Weighted Anderson clusters for the spin-(5/2, ½, ½) Heisenberg distorted diamond chain

Each cell n ∈ ℤ has spins aₙ, bₙ and cₙ of lengths 5/2, ½ and ½ (ħ = 1), and

H = Σₙ [aₙ·bₙ + cₙ·aₙ₊₁ + 0.25 bₙ·cₙ + 0.75 (aₙ·cₙ + bₙ·aₙ₊₁)].

Bound the ground-state energy per cell, e, by sharing each coupling among its copies in a finite cluster, equally and then optimally.

Gaps come from the printed, rounded bounds.

If the translates of K add up to H, then e is at least K's lowest level. All bounds are verified and rounded outwards. On the consecutive sites a₁, b₁, c₁, a₂, b₂ (written a₁…b₂), equal shares give

K = (1/2) (a₁·b₁ + a₂·b₂) + c₁·a₂ + (1/4) b₁·c₁ + (3/4) (a₁·c₁ + b₁·a₂).

The lowest sectors of K begin at −3.720 for total spin 3/2 (8 multiplets), −4.509 for 5/2 (8), −5.287 for 7/2 (8) and −3.890 for 9/2 (7). So e ≥ −5.287.

The lowest multiplet has ⟨a₁·b₁⟩ = −1.39 and ⟨a₂·b₂⟩ = −1.72. To first order, moving part of a positive coupling to a copy with a higher mean raises the level. Optimizing and rounding gives

K = a₁·b₁ + c₁·a₂ + 0.25 b₁·c₁ + 0.75 a₁·c₁ + 0.75 b₁·a₂.

The lowest sectors of K begin at −3.515 for total spin 3/2, −4.356 for 5/2, −5.207 for 7/2 and −5.207 for 9/2. So e ≥ −5.207. These shares leave b₂ out altogether. This cluster's −5.205 in the table below uses the shares before rounding.

Matrix-product states of bond dimension χ give e ≤ −4.942 (χ = 2), −5.127 (χ = 4), −5.130 (χ = 8) and −5.131 (χ = 16 to 48). For 9 of the 17 clusters tried, picked by their results, the table has the lower bound with equal shares, that level's total spin, and the bound with optimized shares. A gap is the distance to −5.131 as a fraction of |e| ≈ 5.131.

cluster | spins | states | equal shares | total spin | gap | optimized | gap | time
a₁…a₂ | 4 | 144 | −5.207 | 4 | 1.5% | −5.207 | 1.5% | 0.01 s
a₁…b₂ | 5 | 288 | −5.287 | 7/2 | 3.0% | −5.205 | 1.4% | 0.03 s
c₁…b₃ | 6 | 576 | −5.395 | 3 | 5.1% | −5.204 | 1.4% | 0.05 s
a₁…a₃ | 7 | 3456 | −5.170 | 11/2 | 0.76% | −5.168 | 0.72% | 0.2 s
b₁…c₃ | 8 | 2304 | −5.518 | 2 | 7.5% | −5.202 | 1.4% | 0.2 s
a₁…b₃ | 8 | 6912 | −5.223 | 5 | 1.8% | −5.166 | 0.68% | 0.3 s
c₁…a₄ | 8 | 6912 | −5.223 | 5 | 1.8% | −5.166 | 0.68% | 0.3 s
c₁…b₄ | 9 | 13824 | −5.282 | 9/2 | 2.9% | −5.165 | 0.66% | 0.4 s
b₁…b₄ | 10 | 27648 | −5.327 | 4 | 3.8% | −5.164 | 0.64% | 5 s

So −5.164 ≤ e ≤ −5.131. The lower bound comes from the row b₁…b₄, whose shares are listed below. The cluster b₁…c₃, which cuts a₁·b₁, a₁·c₁ on the left and c₃·a₄, b₃·a₄ on the right, leaves an optimized gap of 0.071, which is 2.0 times the 0.035 of a₁…b₃, which cuts c₀·a₁, b₀·a₁ on the left and b₃·c₃, a₃·c₃, b₃·a₄ on the right. On a₁…a₃ optimizing gains 0.002. With the rest kept equal, reweighting aₙ·bₙ and cₙ·aₙ₊₁ alone recovers 99% of the unrounded gain; bₙ·cₙ alone, under 0.1%; aₙ·cₙ and bₙ·aₙ₊₁ alone, 93% (separate gains need not add up).

On b₁…b₄, the rounded shares below, listed from left to right, prove e ≥ −5.164. At the optimum, some state of the lowest level gives all copies of a term one mean. The means are uncertified.

term | copies' means at equal shares | new shares | common mean at the optimum | trial state
aₙ·bₙ | −1.54, −1.53, −1.74 | 0.41, 0.56, 0.03 | −1.553 | −1.550
cₙ·aₙ₊₁ | −1.73, −1.42, −1.46 | 0.07, 0.55, 0.38 | −1.552 | −1.550
bₙ·cₙ | 0.25, 0.25, 0.25 | −0.84, 0.55, 0.54 | 0.247 | 0.246
aₙ·cₙ | −1.50, −1.49 | 0.4, 0.35 | −1.414 | −1.395
bₙ·aₙ₊₁ | −1.72, −1.37, −1.42 | −0.03, 0.37, 0.41 | −1.414 | −1.395

Periodic rings have the uncertified energies per cell −5.2038 for 2 cells (below [−5.164, −5.131]) and −5.1432 for 3 (inside).

With coupling J on aₙ·cₙ and bₙ·aₙ₊₁, the cluster a₁…b₂ has these rounded best shares. The upper bounds use χ ≤ 16.

J | equal-share bound | shares of aₙ·bₙ | e ≥ | e ≤
0.375 | −4.235 | 0.9, 0.1 | −4.207 | −4.160
1.125 | −6.448 | 1, 0 | −6.317 | −6.224
1.5 | −7.661 | 1, 0 | −7.491 | −7.382
2.25 | −10.164 | 1, 0 | −9.939 | −9.804